Temple's inequality for a quadratic-plus-quartic potential on the line

(a) A particle on the line has H = −d²/dx² + V with V = x⁴ + x² (ħ²/2m = 1). E₀ is its lowest energy. Enclose E₀ from the mean and variance of H in simple states, with a proved bound on the next level.
(b) As in (a), with V = 2x⁴ + x².

Bounds are rounded outwards (lower ones down, upper ones up). Gaps and percentages come from the rounded numbers as printed.

(a) The ground state has no node, so work among even states. By symmetry all formulas are written for x > 0.

Let E₁ be the next level in this sector. The harmonic potential V₀ = 4x² has levels eₙ = 2(4n + 1). Since
  V − V₀ + 9/4 = x⁴ − 3x² + 9/4 = (x² − 3/2)² ≥ 0
min–max gives E₁ ≥ 10 − 9/4 = 31/4.

If E₁ ≥ ρ, then (H − E₀)(H − ρ) ≥ 0, so a state of mean energy η < ρ and variance σ² gives Temple's bounds η − σ²/(ρ − η) ≤ E₀ ≤ η. Take ρ = 31/4.

For ψ = φ = e^(−5x²/6), (H − 5/3)ψ = (x⁴ − 16x²/9)φ. Averaging over the normalized φ², ⟨xⁿ⁺²⟩/⟨xⁿ⟩ = 3(n + 1)/10, so ⟨x²⟩ = 3/10, ⟨x⁴⟩ = 27/100, ⟨x⁶⟩ = 81/200 and ⟨x⁸⟩ = 1701/2000. Then
  (ψ, (H − 5/3)ψ) = ⟨x⁴ − 16x²/9⟩ = 27/100 − 8/15 = −79/300
  ‖(H − 5/3)ψ‖² = ⟨x⁸ − 32x⁶/9 + 256x⁴/81⟩ = 1701/2000 − 36/25 + 64/75 = 1583/6000
so η = 5/3 − 79/300 = 421/300 and σ² = 1583/6000 − (79/300)² = 1094/5625. Thus E₀ ≥ 421/300 − (1094/5625)/(31/4 − 421/300) = 3267/2380 > 1.372.

So 1.372 ≤ E₀ ≤ 1.404, a gap of 2.3% of the zero-point energy. Numerically (uncertified) E₀ ≈ 1.3924. On the same scale the lower bound misses it by 1.5%, and the upper by 0.83%. With the numerical E₁ ≈ 8.655 for ρ, this state would give about 1.3765 (uncertified).

(b) The harmonic potential V₀ = 4x² has levels eₙ = 2(4n + 1). Since
  V − V₀ + 9/8 = 2x⁴ − 3x² + 9/8 = 2(x² − 3/4)² ≥ 0
min–max gives E₁ ≥ 10 − 9/8 = 71/8.

Take ρ = 71/8.

For ψ = φ = e^(−x²), (H − 2)ψ = (2x⁴ − 3x²)φ. Averaging over the normalized φ², ⟨xⁿ⁺²⟩/⟨xⁿ⟩ = (n + 1)/4, so ⟨x²⟩ = 1/4, ⟨x⁴⟩ = 3/16, ⟨x⁶⟩ = 15/64 and ⟨x⁸⟩ = 105/256. Then
  (ψ, (H − 2)ψ) = ⟨2x⁴ − 3x²⟩ = 3/8 − 3/4 = −3/8
  ‖(H − 2)ψ‖² = ⟨4x⁸ − 12x⁶ + 9x⁴⟩ = 105/64 − 45/16 + 27/16 = 33/64
so η = 2 − 3/8 = 13/8 and σ² = 33/64 − (3/8)² = 3/8. Thus E₀ ≥ 13/8 − (3/8)/(71/8 − 13/8) = 365/232 > 1.5732.

For ψ = (1 + 2x²/3)φ with φ = e^(−3x²/2), (H − 2)ψ = (4x⁶/3 − 10x⁴/3 + 2x²/3 − 1/3)φ. Averaging over the normalized φ², ⟨xⁿ⁺²⟩/⟨xⁿ⟩ = (n + 1)/6, so ⟨x²⟩ = 1/6, ⟨x⁴⟩ = 1/12, ⟨x⁶⟩ = 5/72, ⟨x⁸⟩ = 35/432, ⟨x¹⁰⟩ = 35/288 and ⟨x¹²⟩ = 385/1728. Then
  ‖ψ‖² = ⟨4x⁴/9 + 4x²/3 + 1⟩ = 1/27 + 2/9 + 1 = 34/27
  (ψ, (H − 2)ψ) = ⟨8x⁸/9 − 8x⁶/9 − 26x⁴/9 + 4x²/9 − 1/3⟩ = 35/486 − 5/81 − 13/54 + 2/27 − 1/3 = −119/243
  ‖(H − 2)ψ‖² = ⟨16x¹²/9 − 80x¹⁰/9 + 116x⁸/9 − 16x⁶/3 + 8x⁴/3 − 4x²/9 + 1/9⟩ = 385/972 − 175/162 + 1015/972 − 10/27 + 2/9 − 2/27 + 1/9 = 121/486
so η = 2 + (−119/243)/(34/27) = 29/18 and σ² = (121/486)/(34/27) − (7/18)² = 64/1377. Thus E₀ ≥ 29/18 − (64/1377)/(71/8 − 29/18) = 28535/17782 > 1.6047.

So 1.6047 ≤ E₀ ≤ 1.6112, a gap of 0.40% of the zero-point energy. Numerically (uncertified) E₀ ≈ 1.60754. On the same scale the lower bounds 1.5732 and 1.6047 miss it by 2.1% and 0.18%, and the upper bounds 1.6250 and 1.6112 by 1.1% and 0.23%. With the numerical E₁ ≈ 10.36 for ρ, the last state would give about 1.60580 (uncertified).